Spectral gap of a quantum graph with twelve vertices and 16 wires

The wires are AB, AH, AJ, BC, BD, BE, CD, CF, DG, EG, EH, EI, FI, FK, GI, HL of length 1. The Hamiltonian is −d²/dx², with ψ continuous and outgoing slopes that add up to zero at each vertex, so λ₁ = 0. Bound the gap λ₂. Does deleting a wire raise it or lower it?

Bounds are rounded outwards (lower ones down, upper ones up). Percentages and ratios come from the printed bounds.

Cutting AJ, FK or HL disconnects the graph, so rearrangement compares it only with an interval of the same length 16 (Nicaise): λ₂ ≥ π²/256 ≥ 0.0385.

From above, take ψ linear on each wire, with A = 9, B = 1, C = −5, D = −3, E = 1, F = −9, G = −3, H = 9, I = −5, J = 12, K = −12, L = 12.

wire | ℓ | ∫ψ′² | ∫ψ | ∫ψ²
AB | 1 | 64 | 5 | 91/3
AH | 1 | 0 | 9 | 81
AJ | 1 | 9 | 21/2 | 111
BC | 1 | 36 | −2 | 7
BD | 1 | 16 | −1 | 7/3
BE | 1 | 0 | 1 | 1
CD | 1 | 4 | −4 | 49/3
CF | 1 | 16 | −7 | 151/3
DG | 1 | 0 | −3 | 9
EG | 1 | 16 | −1 | 7/3
EH | 1 | 64 | 5 | 91/3
EI | 1 | 36 | −2 | 7
FI | 1 | 16 | −7 | 151/3
FK | 1 | 9 | −21/2 | 111
GI | 1 | 4 | −4 | 49/3
HL | 1 | 9 | 21/2 | 111
all | 16 | 299 | −1/2 | 1910/3

With its mean removed, λ₂ ≤ 299/(1910/3 − (−1/2)²/16) = 57408/122237 ≤ 0.4697.

On all such functions, ∫ψ′² − 0.45∫ψ² has the diagonal (2.55, 3.4, 2.55, 2.55, 3.4, 2.55, 2.55, 2.55, 2.55, 0.85, 0.85, 0.85) and the off-diagonals −1.075 for ℓ = 1. Of its pivots 2.55, 2.95, 2.16, 1.16, 2.56, 1.41, −0.380, 8.09, 6.47, 0.376, 0.360, 0.068, one is negative, so these functions' gap exceeds 0.45. The rest of a general ψ vanishes at the vertices, adds its energy without a cross term, and costs at least π². By Cauchy–Schwarz, 1/λ₂ ≤ 1/0.45 + 1/π², so λ₂ ≥ 0.4303. Dividing the wires into equal elements, the same two arguments give:

length | nodes | lower | upper | width/upper | time
1 | 12 | 0.445 | 0.467 | 4.7% | 1 ms
1/2 | 28 | 0.4485 | 0.4538 | 1.2% | 1 ms
1/4 | 60 | 0.4492 | 0.4506 | 0.31% | 3 ms
1/8 | 124 | 0.44944 | 0.44977 | 0.073% | 9 ms

On a wire of length ℓ, a solution of energy k² is fixed by its end values, which allows an exact count. The number of levels below k² is Σ⌊kℓ/π⌋ plus the number of negative Gaussian pivots of the vertex matrix with diagonal Σ cot kℓ and off-diagonals −1/sin kℓ.

Here every kℓ is below π, so only the pivots count.

k | pivots, A to L | count
0.67044 | 3.78, 4.36, 3.19, 1.67, 3.73, 1.98, −1.09, 8.15, 8.54, 0.531, 0.498, 9.4×10⁻⁵ | 1
0.67045 | 3.78, 4.36, 3.19, 1.67, 3.73, 1.98, −1.09, 8.14, 8.54, 0.531, 0.498, −3.4×10⁻⁶ | 2

The count alone gives 0.449489 ≤ λ₂ ≤ 0.449504, and its lower bound is 12 times the first one.

Deleting a wire removes both a connection and some length. The same count is repeated for each wire that lies on a loop.

deleted | trial ψ at its vertices | new λ₂ ≥ | new λ₂ ≤ | change of midpoint
AB | 9, 1 | 0.23249 | 0.23250 | −48%
EH | 1, 9 | 0.23249 | 0.23250 | −48%
BC | 1, −5 | 0.36806 | 0.36807 | −18%
EI | 1, −5 | 0.36806 | 0.36807 | −18%
BD | 1, −3 | 0.40948 | 0.40949 | −8.9%
CF | −5, −9 | 0.34779 | 0.34780 | −23%
EG | 1, −3 | 0.40948 | 0.40949 | −8.9%
FI | −9, −5 | 0.34779 | 0.34780 | −23%
CD | −5, −3 | 0.44622 | 0.44623 | −0.73%
GI | −3, −5 | 0.44622 | 0.44623 | −0.73%
AH | 9, 9 | 0.42872 | 0.42873 | −4.6%
BE | 1, 1 | 0.44982 | 0.44983 | +0.07%
DG | −3, −3 | 0.45548 | 0.45549 | +1.3%

Among these, the largest rise is 1.3%, for DG, and the largest fall is 48%, for AB or EH.